Stark shift of 4-chlorophenol at 1 kV/cm

Treat 4-chlorophenol (SMILES Oc1ccc(Cl)cc1), with the dihedral C–C–O–H near 0°, as a rigid rotor with principal axes a, b and c, ignoring nuclear spin and any torsion or inversion (whose tunnelling can average away a component of a real dipole). Its calculated dipole (B3LYP/def2-SVPD) is 1.92 D along the a axis and 1.3 D along the b axis. With no angular momentum about the field, a state is a function of the field's direction n = (x, y, z) in the frame (a, b, c). In GHz, with its rounded rotational constants, a coupling of 0.5034 per D·kV/cm and L = −i n×∇ on the unit sphere,

H = 5.62 L_x² + 0.965 L_y² + 0.823 L_z² − 0.967x − 0.654y.

Bound its lowest eigenvalue E, and how well 1 kV/cm orients the dipole. All claims are about this model, not about experiment.

Bounds, including derived ones and any figure marked "at least", are rounded outwards (lower ones down, upper ones up), and the field term's minimum is rounded down. Gaps and percentages come from the printed bounds.

The field term alone gives E ≥ −1.16740. To use the kinetic energy, take Barta's bound E ≥ min Hψ/ψ with ψ = exp(k·n). The linear part of this local energy is (1.788k_x − 0.967)x + (6.443k_y − 0.654)y, when k_z = 0, and the rest is −5.62(n×k)_x² − 0.965(n×k)_y² − 0.823(n×k)_z². Cancelling the linear part, with k ≈ (0.541, 0.102, 0), proves E ≥ −0.341. The better choice k = (0.44, 0.094, 0) has

Hψ/ψ ≈ −0.18028x − 0.04836y − 0.00727x² + 0.06808xy − 0.15933y² − 0.23648z².

Add 0.2365(x² + y² + z² − 1), which is zero, and complete the squares:

0.2292(x + 0.1485y − 0.3932)² + 0.07211(y − 0.1497)² + 1.768×10⁻⁵ z² − 0.27356.

Done in exact fractions, this gives E ≥ −0.2736.

From above, k = (0.5, 0.1, 0) has |⟨n⟩| = coth 2|k| − 1/(2|k|) = 0.3184806, with |k| = 0.5099020, and energy (0.3184806/0.5099020)(0.894·0.5² + 3.2215·0.1² − 0.967·0.5 − 0.654·0.1). Hence E ≤ −0.18312.

For a convergent ladder, keep the spherical harmonics up to J, and within the rest replace the field term by its minimum, about −1.16740. That lowers H and leaves only shell J + 1 coupled; higher shells lie above 0.823(J + 2)(J + 3) − 1.16740. At J = 0 the coupled levels solve E = −0.967²/[3(0.621 − E)] − 0.654²/[3(5.276 − E)], the rest of shell 1 lies at 5.418, and the bound is the least of all these.

J | lower | Ritz (upper) | gap/|E| | time
0 | −0.35 | 0 | 190% | 5 ms
1 | −0.1850 | −0.1799 | 2.8% | 5 ms
2 | −0.183994 | −0.183975 | 0.010% | 6 ms
3 | −0.18399169 | −0.18399166 | 1.6×10⁻⁵% | 6 ms
4 | −0.18399169 | −0.18399168 | 5.4×10⁻⁶% | 8 ms

So the exponentials miss E by 49% from below and 0.47% from above, and the ladder passes them at J = 1 and J = 2. Second-order perturbation theory, −(0.967²/1.788 + 0.654²/6.443)/3 = −0.1965, is too low by at least 0.012. Harmonic libration about the field, with quanta 1.386 and 2.380, gives half their sum less 1.16740, or 0.7156, too high by at least 0.89. Taken alone, the dipole along a gives [−0.16352, −0.16351] and the dipole along b gives [−0.022084, −0.022083]; their sum is too low by at least 0.0016.

E is concave in the field, and its slope against the relative field is −√(0.967² + 0.654²)⟨cos⟩, for the angle between dipole and field. At 0.99 and 1.01 kV/cm it is at least −0.180542 and −0.18747, against at most −0.183991 midway. So (−0.180542 + 0.183991)/0.01 ≤ √(0.967² + 0.654²)⟨cos⟩ ≤ (−0.183991 + 0.18747)/0.01, and for 4-chlorophenol ⟨cos⟩ lies in [0.2954, 0.2981]. The last Ritz state has ⟨n⟩ = (0.316, 0.063, 0), uncertified, for a dipole along (0.828, 0.56, 0). The next eigenvalue of this H, 1.788 above E without a field, lies in [1.868800, 1.868801] by the last row's matrices, which is 2.05279 to 2.05280 above it.

Gaps and ratios use the printed bounds unless stated. Intermediate decimals and uncertified values are each rounded from full precision, but the libration estimate uses the printed ones. The comparisons with E use the table's best bounds, which are tighter than the worked exponentials'.